Delsarte–Yudin bounds for 9 particles on the sphere S⁴ with the double-Gaussian potential exp(−1.5r²) − 0.5 exp(−4.5r²)

N = 9 classical particles lie on the unit sphere in ℝ⁵, and r is the chord between two. The energy E sums exp(−1.5r²) − 0.5 exp(−4.5r²) over all 36 pairs, and E₀ is its minimum. Particles may coincide.

Bounds are rounded outwards (lower ones down, upper ones up). Gaps and the slack on the trial come from the printed bounds.

Write exp(−1.5r²) − 0.5 exp(−4.5r²) as f(t), with t = x·y = 1 − r²/2. The zonal polynomials of S⁴ are P₁ = t, P₂ = (5t² − 1)/4, P₃ = (7t³ − 3t)/4, P₄ = (21t⁴ − 14t² + 1)/8, P₅ = (33t⁵ − 30t³ + 5t)/8, … By the addition theorem, each structure factor S_k = 1 + (2/9) Σ_pairs P_k(t) is a sum of squares. For h = Σ c_k P_k,
E = 40.5 c₀ − 4.5 h(1) + Σ_pairs (f − h) + 4.5 Σ_(k≥1) c_k S_k,
so E₀ ≥ 40.5 c₀ − 4.5 h(1) if h ≤ f and c₁, c₂, … ≥ 0. Numerically f = 0.103 + 0.240 P₁ + 0.225 P₂ + 0.103 P₃ − 0.00264 P₄ − 0.0468 P₅ − 0.0485 P₆ + … The negative P₄ term rules out h = f.

Linear programs find h, and interval arithmetic proves h ≤ f. The dual optimum (uncertified) gives a particle w partners at each contact point t, and its first negative S_k shows the least degree worth trying next.
degree | t (w) with w ≥ 0.01 | f(t) | lower bound | next S_k ≤ −0.002 (k ≤ 20) | seconds
1 | −0.125 (8) | 0.034 | 1.231 | S₂ = −0.84 | 0.03
2 | −1 (0.79), −0.029 (7.2) | 0.002, 0.046 | 1.4891 | – | 0.05

The best of 300 descents has, numerically, 2 kinds of site (6 + 3). Its pairs lie at t = −1 (×3), −1/2 (×3), 0 (×30), where f = 0.002479, 0.01111, 0.04973. Its S_k start 0, 0.042, 0.44, 2.4, 0.35, 1.2. Its verified energy gives 1.4891 ≤ E₀ ≤ 1.5326. Relative to the upper bound, the gap is 20% at degree 1 and 2.8% at 2.

A short certificate is exactly
h = 0.0686 + 0.1421 P₁ + 0.0759 P₂,
with h ≤ f proved on 10 subintervals. It has h(1) = 0.2866 against f(1) = 0.5, so E₀ ≥ 1.4886. Its slack on the trial is 0.0440. From unrounded values, S₂ supplies 32.4% of that. The table shares out the rest, assigning the trial's pairs to the nearest local minimum of f − h.
t | P₁, P₂ | f | h | pairs | share of slack
−1 | −1, 1 | 0.00248 | 0.00240 | 3 | 0.5%
−0.028 | −0.028, −0.249 | 0.04573 | 0.04572 | 33 | 67.1%
1 | 1, 1 | 0.50000 | 0.28660 | 0 | 0%

The same h gives E₀ ≥ 0.0343N² − 0.1433N for every N.
N | lower | upper
7 | 0.6776 | 0.7349
8 | 1.0488 | 1.1094
9 | 1.4886 | 1.5326
10 | 1.99700 | 2.00141
11 | 2.574 | 2.742